Heat-bath dynamics of sequences of 5 letters with forbidden neighbours

Each site of an infinite chain holds one of a, b, c, d, e. There may be no string be, cc, dd or eb. All allowed configurations have equal weight. At rate 1 each site is redrawn given all the others. Bound the generator's gap Δ in equilibrium.

All bounds are rounded outwards (lower ones down, upper ones up). The percentage width comes from the printed bounds, as does the percentage after “at least”, which is rounded down.

Minus the generator is H = Σhᵢ, with projectors hᵢ = 1 − (conditional average over site i). In each context, with a dot for that site, the odds of a:b:c:d:e are
1:1:1:1:1 in a·a
1:1:1:1:0 in a·b b·a b·b
1:1:0:1:1 in a·c c·a c·c
1:1:1:0:1 in a·d d·a d·d
1:0:1:1:1 in a·e e·a e·e
1:1:0:1:0 in b·c c·b
1:1:1:0:0 in b·d d·b
1:0:1:1:0 in b·e e·b
1:1:0:0:1 in c·d d·c
1:0:0:1:1 in c·e e·c
1:0:1:0:1 in d·e e·d
The moves connect all fillings of 2 or more sites, so only constants are invariant.

Path coupling gives Δ ≥ κ if a one-site difference between two copies always heals faster, by κ, than it spreads. The same update rule extends to forbidden configurations, so the copies may pass through those. The difference heals at rate 1, and spreads at the total variation by which it shifts a neighbour's law. When the site beyond is a, b, c, d, e, that is:
difference | either side | worst total
a/b | 1/5, 0, 1/4, 1/4, 1/4 | 1/2
a/c | 1/5, 1/4, 0, 1/4, 1/4 | 1/2
a/d | 1/5, 1/4, 1/4, 0, 1/4 | 1/2
a/e | 1/5, 1/4, 1/4, 1/4, 0 | 1/2
b/c | 1/4, 1/4, 1/4, 1/3, 1/3 | 2/3
b/d | 1/4, 1/4, 1/3, 1/4, 1/3 | 2/3
b/e | 1/4, 1/4, 1/3, 1/3, 1/4 | 2/3
c/d | 1/4, 1/3, 1/4, 1/4, 1/3 | 2/3
c/e | 1/4, 1/3, 1/4, 1/3, 1/4 | 2/3
d/e | 1/4, 1/3, 1/3, 1/4, 1/4 | 2/3
So κ = 1 − 2/3 = 1/3.

H² is H plus anticommutators, and only nearby ones can be negative. They obey {hᵢ,hⱼ} ≥ −c(hᵢ + hⱼ), with c the largest canonical correlation below 1 between the two sites, given the rest. The leading cases, one for each nonzero value:
context | joint weights | c²
a··a | [[1,1,1,1,1], [1,1,1,1,0], [1,1,0,1,1], [1,1,1,0,1], [1,0,1,1,1]] | (400x − 1)(16x − 1)³ = 0, x = 1/16
a··b | [[1,1,1,1,0], [1,1,1,1,0], [1,1,0,1,0], [1,1,1,0,0], [1,0,1,1,0]] | (120x − 1)(12x − 1)² = 0, x = 1/12
b··b | [[1,1,1,1,0], [1,1,1,1,0], [1,1,0,1,0], [1,1,1,0,0], [0,0,0,0,0]] | (36x − 1)(9x − 1) = 0, x = 1/9
So c ≤ 1/3: H² ≥ (1 − 2c)H gives Δ ≥ 1/3.

The transfer matrix on a, b, c, d, e is [[1,1,1,1,1], [1,1,1,1,0], [1,1,0,1,1], [1,1,1,0,1], [1,0,1,1,1]]. From (x + 1)²(x − 1)(x² − 4x − 1) = 0 its top eigenvalue is 2 + √5, with eigenvector (1, 0.8090, 0.8090, 0.8090, 0.8090). Unrounded, these give P(a) = 0.276, P(b) = 0.181, P(c) = 0.181, P(d) = 0.181, P(e) = 0.181.

Upper bounds. A test function Σₓe^(ikx)uₓ gives Δ ≤ f/S, its Dirichlet form over its variance, per site. Below, [w] is 1 where the string w occurs and 0 elsewhere. For u = [bb] at k = 0, f sums probability × rate × |change|² over one direction of each move that contributes: a(b→a)b 0.01246 × 1/4 × 1; a(c→b)b 0.01246 × 1/4 × 1; a(d→b)b 0.01246 × 1/4 × 1; b(b→a)a 0.01246 × 1/4 × 1; b(b→a)b 0.01008 × 1/4 × 4; b(b→a)c 0.01008 × 1/3 × 1; b(b→a)d 0.01008 × 1/3 × 1; b(c→b)a 0.01246 × 1/4 × 1; b(c→b)b 0.01008 × 1/4 × 4; b(c→b)d 0.01008 × 1/3 × 1; b(d→b)a 0.01246 × 1/4 × 1; b(d→b)b 0.01008 × 1/4 × 4; b(d→b)c 0.01008 × 1/3 × 1; c(b→a)b 0.01008 × 1/3 × 1; c(d→b)b 0.01008 × 1/3 × 1; d(b→a)b 0.01008 × 1/3 × 1; d(c→b)b 0.01008 × 1/3 × 1. S is the Fourier sum of the covariances at all distances, and both come from unrounded values. The best few distinct bounds from each length of string, with k the best multiple of π/2 or π/3 for each u:
u | mean | covariance at distance 0, 1, … | k | S | f | Δ ≤
[b] | 0.181 | 0.148, 0.00998, 0.00760 | 0 | 0.185 | 0.131 | 0.709
[c] | 0.181 | 0.148, −0.0327, 0.00760 | π | 0.2335 | 0.1314 | 0.563
[b] − [c] | 0 | 0.362, −0.0427, 0.0202 | π | 0.4950 | 0.3174 | 0.642
[b] − [e] | 0 | 0.362, 0.0854, 0.0202 | 0 | 0.5854 | 0.3174 | 0.543
[bb] | 0.0427 | 0.0409, 0.00826, 0.000556 | 0 | 0.0595 | 0.0758 | 1.28
[bc] | 0.0427 | 0.0409, −0.00182, 0.000556 | π | 0.0460 | 0.0607 | 1.32
Optimizing u on 2, 3, 4 sites (16, 68, 288 parameters, 0.3 s) gives Δ ≤ 0.543, 0.535, 0.535 at k = 0.

Lower bounds. Let εₘ be the least nonzero level of m consecutive terms with the worst fixed boundary. Terms more than 1 apart commute, so their products are ≥ 0, and ‖h‖ ≤ 1. Squaring the block and adding its translates, as Knabe did, then gives Δ ≥ (mεₘ − 1)/(m − 1). Gosset and Mozgunov's weights j(m + 1 − j) on the terms give (25/18)(ε₃ − 3/10) at m = 3. A semidefinite program also finds a γ for which H² − γH splits into positive m-term pieces and positive distant products, so Δ ≥ γ.
m | largest matrix | εₘ ≥ | that boundary | Knabe | Gosset–Mozgunov | unknowns in the program | γ | seconds
2 | 21 | 2/3 | b…b | 1/3 | 1/3 | 118 | 0.399 | 0.1
3 | 89 | 0.6188 | b…b | 0.4282 | 0.442 | 2702 | 0.518 | 5

So 0.518 ≤ Δ ≤ 0.535, a width of 3.2% of the upper bound. The level ε₃ exceeds Δ by at least 15%.